Testing the correlations of four spins 1

Let Cᵢⱼ = ⟨Sᵢ·Sⱼ⟩, with ħ = 1. Does any state have these values?
  (a) C₁₂ = 0, C₁₃ = −1.3, C₁₄ = −0.8, C₂₃ = −0.8, C₂₄ = −1.2, C₃₄ = 0
  (b) C₁₂ = −0.1, C₁₃ = −1.9, C₁₄ = 0, C₂₃ = −0.1, C₂₄ = −1.6, C₃₄ = −0.4
  (c) C₁₂ = −0.7, C₁₃ = 0, C₁₄ = −0.9, C₂₃ = −0.6, C₂₄ = −0.3, C₃₄ = −1.7
  (d) C₁₂ = −1.5, C₁₃ = −0.5, C₁₄ = −1, C₂₃ = −0.3, C₂₄ = −0.7, C₃₄ = −1.6

(a) Each lies in a pair's range, [−2, 1]. The total spin S of a group fixes Σ Sᵢ·Sⱼ over its pairs at [S(S+1) − Σ s(s+1)]/2, and two groups with largest spins a ≥ b have a scalar product of at least −b(a + 1). So sums of C have floors, which the tables test on each group of sites.

For three sites, the sum over all pairs is at least (0 − 3·2)/2, at S = 0. The sum from each site in turn to the rest, such as C₁₂ + C₁₃, is at least (−1)·3.
sites | all pairs ≥ −3 | each site with the rest ≥ −3
1 2 3 | −2.1 | −1.3, −0.8, −2.1
1 2 4 | −2 | −0.8, −1.2, −2
1 3 4 | −2.1 | −2.1, −1.3, −0.8
2 3 4 | −2 | −2, −0.8, −1.2

For four sites, the sum over all pairs is at least (0 − 4·2)/2, at S = 0. The sum from each site in turn to the rest, such as C₁₂ + C₁₃ + C₁₄, is at least (−1)·4. The three ways of splitting them into two pairs give sums such as C₁₃ + C₁₄ + C₂₃ + C₂₄, of at least (−2)·3.
sites | all pairs ≥ −4 | each site with the rest ≥ −4 | two against two ≥ −6
1 2 3 4 | −4.1 | −2.1, −2, −2.1, −2 | −4.1, −1.6, −2.5

So no state has them: C₁₂ + C₁₃ + C₁₄ + C₂₃ + C₂₄ + C₃₄ = −1.3 − 0.8 − 0.8 − 1.2 = −4.1 is 2.5% beyond its floor.

(b) Each lies in a pair's range, [−2, 1].

sites | all pairs ≥ −3 | each site with the rest ≥ −3
1 2 3 | −2.1 | −2, −0.2, −2
1 2 4 | −1.7 | −0.1, −1.7, −1.6
1 3 4 | −2.3 | −1.9, −2.3, −0.4
2 3 4 | −2.1 | −1.7, −0.5, −2

sites | all pairs ≥ −4 | each site with the rest ≥ −4 | two against two ≥ −6
1 2 3 4 | −4.1 | −2, −1.8, −2.4, −2 | −3.6, −0.6, −4

So no state has them: C₁₂ + C₁₃ + C₁₄ + C₂₃ + C₂₄ + C₃₄ = −0.1 − 1.9 − 0.1 − 1.6 − 0.4 = −4.1 is 2.5% beyond its floor.

(c) Each lies in a pair's range, [−2, 1].

sites | all pairs ≥ −3 | each site with the rest ≥ −3
1 2 3 | −1.3 | −0.7, −1.3, −0.6
1 2 4 | −1.9 | −1.6, −1, −1.2
1 3 4 | −2.6 | −0.9, −1.7, −2.6
2 3 4 | −2.6 | −0.9, −2.3, −2

sites | all pairs ≥ −4 | each site with the rest ≥ −4 | two against two ≥ −6
1 2 3 4 | −4.2 | −1.6, −1.6, −2.3, −2.9 | −1.8, −3.9, −2.7

So no state has them: C₁₂ + C₁₃ + C₁₄ + C₂₃ + C₂₄ + C₃₄ = −0.7 − 0.9 − 0.6 − 0.3 − 1.7 = −4.2 is 5.0% beyond its floor.

(d) Each lies in a pair's range, [−2, 1].

sites | all pairs ≥ −3 | each site with the rest ≥ −3
1 2 3 | −2.3 | −2, −1.8, −0.8
1 2 4 | −3.2 | −2.5, −2.2, −1.7
1 3 4 | −3.1 | −1.5, −2.1, −2.6
2 3 4 | −2.6 | −1, −1.9, −2.3

So no state has them: C₁₂ + C₁₄ + C₂₄ = −1.5 − 1 − 0.7 = −3.2 is 6.7% beyond its floor, and is one of two sums in this table that fail.